Hydrogen in a spherical cavity with a metal wall: local-energy bounds

In atomic units, H = −½∇² − 1/r + 0.25 − 2/(16 − r²) acts in the 3D continuum region r < 4, with ψ = 0 at r = 4. The last two terms are the potentials of the charge that the nucleus and the electron induce on the grounded wall. Bound E, the lowest level with ℓ = 1, from both sides. Levels are counted within that sector.

Bounds are rounded outwards (lower ones down, upper ones up). Gaps come from the printed numbers.

Put r = 4x and write the radial function as r f(x). On 0 < x < 1,
  Hf = [−(x − x³)f″ − (4 − 4x²)f′ − (8 − 4x − 8x² + 8x³)f]/(32x − 32x³).
The boundary condition is f(1) = 0. If f > 0 inside, E lies between the extremes of the local energy e = Hf/f (Barta). For e to stay finite, f needs f′(0) = −2f(0) (the cusp) and f″(1) = −2f′(1).

For f = a₀ + a₁x + a₂x² + a₃x³ that means 2a₀ + a₁ = 0, a₀ + a₁ + a₂ + a₃ = 0 and a₁ + 3a₂ + 6a₃ = 0, so f = 3 − 6x + 4x² − x³ = (1 − x)(3 − 3x + x²). Then e = (10 + x − 12x² + 4x³)/(48 − 32x² + 16x³), which is least at x = 1 and greatest near x = 0.10, so 0.09375 ≤ E ≤ 0.210.

Degree 4 allows:
  f = (1 − x)(25 − 25x + 11x² − 2x³) = 25 − 50x + 36x² − 13x³ + 2x⁴,
  f′ = −50 + 72x − 39x² + 8x³,
  f″ = 72 − 78x + 24x²,
  (32x − 32x³)·Hf = 140x − 254x² − 48x³ + 386x⁴ − 328x⁵ + 120x⁶ − 16x⁷,
  e = (70 + 13x − 68x² + 44x³ − 8x⁴)/(400 − 224x² + 144x³ − 32x⁴).
Expand both polynomials in x^j(1 − x)^(4 − j):
j | numerator | denominator | ratio
0 | 70 | 400 | 0.17500
1 | 293 | 1600 | 0.18313
2 | 391 | 2176 | 0.17969
3 | 227 | 1296 | 0.17515
4 | 51 | 288 | 0.17708
The denominators are positive, so f has no other zero and e is a weighted mean of the ratios. Rows 0 and 1 prove 0.17500 ≤ E ≤ 0.18313. Subdivision sharpens that to 0.17500 ≤ E ≤ 0.17974, with e least at x = 0.

Degree 9 does better:
  f = (1 − x)(1238 − 1238x + 531x² − 20x³ − 145x⁴ + 136x⁵ − 79x⁶ + 29x⁷ − 5x⁸) = 1238 − 2476x + 1769x² − 551x³ − 125x⁴ + 281x⁵ − 215x⁶ + 108x⁷ − 34x⁸ + 5x⁹,
  f′ = −2476 + 3538x − 1653x² − 500x³ + 1405x⁴ − 1290x⁵ + 756x⁶ − 272x⁷ + 45x⁸,
  f″ = 3538 − 3306x − 1500x² + 5620x³ − 6450x⁴ + 4536x⁵ − 1904x⁶ + 360x⁷,
  (32x − 32x³)·Hf = 7070x − 14138x² + 2962x³ + 11598x⁴ − 13198x⁵ + 9932x⁶ − 7094x⁷ + 3756x⁸ − 584x⁹ − 576x¹⁰ + 312x¹¹ − 40x¹²,
  e = (3535 + x − 2052x² + 1694x³ − 1159x⁴ + 954x⁵ − 480x⁶ − 36x⁷ + 116x⁸ − 20x⁹)/(19808 − 11312x² + 8176x³ − 2640x⁴ − 144x⁵ + 912x⁶ − 800x⁷ + 384x⁸ − 80x⁹).
Expand both polynomials in x^j(1 − x)^(9 − j):
j | numerator | denominator | ratio
0 | 3535 | 19808 | 0.1784632
1 | 31816 | 178272 | 0.1784689
2 | 125216 | 701776 | 0.1784273
3 | 284298 | 1592864 | 0.1784823
4 | 411379 | 2304672 | 0.1784979
5 | 394229 | 2209184 | 0.1784501
6 | 250802 | 1405408 | 0.1784549
7 | 102264 | 572848 | 0.1785186
8 | 24248 | 135888 | 0.1784411
9 | 2553 | 14304 | 0.1784815
Rows 2 and 7 prove 0.1784273 ≤ E ≤ 0.1785186. Subdivision sharpens that to 0.1784587 ≤ E ≤ 0.1784816, with e least near x = 0.16.

The next level in the sector is Δ ≈ 1.08 higher. Polynomials fitted to flatten e about a numerical solution's energy, checked exactly, give:
degree | lower | upper | gap/Δ | seconds
5 | 0.1765 | 0.1801 | 0.0033 | 0.01
7 | 0.17839 | 0.17854 | 1.4e-4 | 0.01
9 | 0.1784691 | 0.1784729 | 3.5e-6 | 0.02
11 | 0.178470962 | 0.178471060 | 9.1e-8 | 0.03

At E ≈ 0.1785 the eigenfunction's series begins 1 − 2x + 1.43x² − 0.445x³ − 0.103x⁴ + 0.240x⁵, and f/1238 begins 1 − 2x + 1.43x² − 0.445x³ − 0.101x⁴ + 0.227x⁵. The printed f of degree 9 has ⟨r⟩ ≈ 2.277, against 2.277 for the eigenfunction (both uncertified). Its bounds are 2.1e-5 Δ apart, while its mean energy agrees with E to 1e-8 Δ.

The sector's lowest level of H + g/r is concave in g, with slope ⟨1/r⟩. Local-energy bounds put it above 0.22741 at g = 0.1, above 0.12886 at g = −0.1 and below 0.17848 at g = 0. The two chords give 0.4893 ≤ ⟨1/r⟩ ≤ 0.4962.